Cutting a wheel with 7 spokes into fragments: lower bounds in the Hubbard model

The eight sites have one orbital each, and the 14 bonds are 1–2–…–8, 1–7, 1–8, 2–8, 3–8, 4–8, 5–8 and 6–8. The Hamiltonian is H = −t Σ hᵢⱼ + U Σ nᵢ↑nᵢ↓, where hᵢⱼ = Σσ (c†ᵢσ cⱼσ + h.c.) hops along a bond. Here t = −1 and U = 2, so energies are in units of |t|.

We bound E₀, the lowest energy of this finite lattice model with 10 electrons, using interacting pieces of at most four sites.

Bounds are rounded outwards (lower ones down, upper ones up), unless marked “about”. Gaps and percentages come from the printed numbers.

From above, the best determinant found gives −6.389 and a Lanczos vector of spin 0 over 3136 determinants gives E₀ ≤ −6.733, with a hopping energy of −12.3. For a lower bound, put xᵢ = nᵢ − 1 and qᵢ = xᵢ²/2. Since Σxᵢ = 2, the on-site terms equal 2Σqᵢ + 2, and any multiple μ(Σxᵢ − 2) can be subtracted. If H is cut into pieces, E₀ is at least the sum of their lowest eigenvalues, each taken over all electron numbers N and spins S (Anderson's bound).

Start with the connected triples. Each term is shared equally among those of the 28 pieces that contain it. Here μ = 0.6, which leaves a constant of 3.2. Like pieces share a row.

piece | how many | N, S | energy ≥
(1/3)(h₁₂ + h₂₃) + (2/9)(q₁ + q₂ + q₃) − (1/15)(x₁ + x₂ + x₃) | 7 | 4, 0 | −0.824
(1/3)h₁₂ + (1/6)(h₁₈ + h₂₈) + (2/9)(q₁ + q₂) + (2/21)q₈ − (1/15)(x₁ + x₂) − (1/35)x₈ | 7 | 4, 0 | −0.815
(1/6)(h₁₈ + h₃₈) + (2/9)(q₁ + q₃) + (2/21)q₈ − (1/15)(x₁ + x₃) − (1/35)x₈ | 14 | 4, 0 | −0.385

So E₀ ≥ 3.2 − 7×0.824 − 7×0.815 − 14×0.385 = −13.663. The pieces' ground states disagree: ⟨h₁₈⟩ is −1.39 in {1, 3, 8} but −1.19 in {1, 7, 8} (the symmetry-averaged trial state has −0.70), and ⟨q₈⟩ is 0.230 in {1, 3, 8} but 0.311 in {6, 7, 8} (the trial state has 0.260). Moving a little of a term to the piece where it contributes the higher energy raises the sum.

The next table tunes the shares, then adds a free-electron piece that spans the whole graph (its minimum is −Σ|one-electron levels|), and then lets overlapping pieces trade terms Sᵢ·Sⱼ, xᵢxⱼ and longer hops that cancel in the sum. Each entry has its own tuned μ.

pieces | how many | sites in each | equal | tuned | free piece | trades | gap/hopping energy | seconds
bonds | 14 | 2 | −16.596 | −16.437 | −8.302 | −8.302 | 13% | 0.2
connected triples | 28 | 3 | −13.591 | −12.386 | −8.158 | −7.560 | 6.7% | 1.0
triangles | 7 | 3 | −13.059 | −13.059 | −8.298 | −8.298 | 13% | 0.1
connected sets of four | 42 | 4 | −11.295 | −8.082 | −7.539 | −7.141 | 3.3% | 2.5
fused triangles (joined in pairs where they share a bond) | 7 | 4 | −8.725 | −8.082 | −7.539 | −7.303 | 4.6% | 0.3

For the connected sets of four, the three steps remove 70%, 12% and 9% of the equal shares' gap. Without the free piece, the tuned bonds and triangles do worse than simply dropping U, which gives about −12.64.

Here is a whole certificate on the fused triangles, with the shares from the column “trades” rounded. Here μ = 1.32, which leaves a constant of 4.64. Copies are images under the symmetries of H. A piece's slack is its mean in the symmetry-averaged trial state less its bound.

piece | copies | N, S | energy ≥ | slack
0.44(h₁₂ + h₂₃) − 0.21h₁₃ + 0.16(h₁₈ + h₃₈) − 0.1h₂₈ + 0.44(q₁ + q₃) + 1.12q₂ + (2/7)q₈ − 0.31(x₁ + x₃) − 0.65x₂ − 0.08x₈ − 0.06(x₁x₈ + x₃x₈) + 0.12x₂x₈ − 0.01(S₁·S₈ + S₃·S₈) + 0.02S₂·S₈ | 7 | 5, 1/2 | −0.947 | 0.071
0.12(h₁₂ + h₁₇ + h₂₃ + h₃₄ + h₄₅ + h₅₆ + h₆₇) + 0.21(h₁₃ + h₁₆ + h₂₄ + h₂₇ + h₃₅ + h₄₆ + h₅₇) + 0.78(h₁₈ + h₂₈ + h₃₈ + h₄₈ + h₅₈ + h₆₈ + h₇₈) − 0.05(x₁ + x₂ + x₃ + x₄ + x₅ + x₆ + x₇) − 0.76x₈ | 1 | free | −5.334 | 0.091

So E₀ ≥ 4.64 − 7×0.947 − 5.334 = −7.323. The slacks of all copies add up to 0.588, which is this certificate's gap up to rounding, and 85% of that lies in the piece on {1, 2, 3, 8} and its images. The best entry in the table of all the cuts gives −7.141 ≤ E₀ ≤ −6.733.